Eight spin-polarized electrons on Haldane's sphere at 2l = 25 with V₃ repulsion

N = 8 spin-polarized electrons share the 26 orbitals of one Landau level on a sphere, a finite shell with l = 25/2. That is one flux quantum below the value 2l = (7/2) N − 2 of Jain's ν = 2/7 state. With n_m the number of pairs of angular momentum 2l − m (m odd), and Haldane's pseudopotentials V_m as coefficients,
H = n₃.
Bound the ground-state energy E.

Bounds are rounded outwards (lower ones down, upper ones up). Gaps come from the printed numbers.

The 13 numbers n_m ≥ 0 sum to 28. Spread evenly over the pair states they give 3.88, the mean energy of all 1,562,275 states. The occupations 11000000000000111001110000 of the L_z orbitals give E ≤ 1.51. An unrestricted determinant (0.1 s) gives E ≤ 0.67. The best vector in 33,885 occupation states (2 s) gives E ≤ 0.17. Gaps to the best upper bound are given as shares of the 3.71 gained below that mean.

Minimizing ⟨H⟩ over mean n_m, under conditions that every state obeys, bounds E from below. The rank-k density multipole has the square G_k = 8 + 2 Σ R_k(m) n_m ≥ 0, where the 6j symbol in R_k(m) = 26(−1)^m{25/2 25/2 25−m; 25/2 25/2 k} makes it a polynomial in x = (25 − m)(26 − m)/337.5 − 1: R₁ = x, R₂ = (675 x² + 2 x − 225)/448.
The G_k with k ≤ 12 leave the bound at the trivial 0. So does the full linear program, which leaves a gap of 4.6%.

For cubic O, O†O + OO† has no three-body part, so it constrains the n_m too. Its positivity for O = a†a†a† (T1: 33 blocks up to 4×4, 50 ms) leaves the bound as it is. Adding O = a†a†a (T2: 37 blocks up to 13×13, 0.1 s) leaves the bound as it is. In all, 0.00 ≤ E ≤ 0.17. The lower bound doesn't even rule out a zero-energy state.

The mean n_m for m ≤ 19 at each optimum, and the structure factor from all the unrounded n_m (uncertified):
m | x | spread evenly | linear program | best trial
1 | 0.78 | 4.22 | 0.98 | 3.78
3 | 0.50 | 3.88 | 0 | 0.17
5 | 0.24 | 3.53 | 12.06 | 3.35
7 | 0.01 | 3.19 | 0 | 3.75
9 | −0.19 | 2.84 | 6.46 | 4.66
11 | −0.38 | 2.50 | 0.50 | 4.55
13 | −0.54 | 2.15 | 0 | 2.93
15 | −0.67 | 1.81 | 4.54 | 2.20
17 | −0.79 | 1.46 | 0.96 | 1.44
19 | −0.88 | 1.12 | 0 | 0.66
G_k/8 for k = 1, …, 12, linear program: 0, 0, 0.19, 1.75, 1.44, 1.21, 0, 0.90, 0.26, 1.90, 2.24, 0.54.
Best trial: 0.00, 0.14, 1.78, 0.93, 0.52, 0.54, 0.57, 0.64, 0.83, 1.07, 1.03, 0.93.

With the same H and other fluxes, these conditions give only E ≥ 0, and the upper bounds are 0.46 at 2l = 23, 0.29 at 2l = 24, 0.17 at 2l = 25 and 0.15 at 2l = 26.
The cusp E(24) + E(26) − 2E(25) lies between −0.34 and 0.44, which leaves its sign open.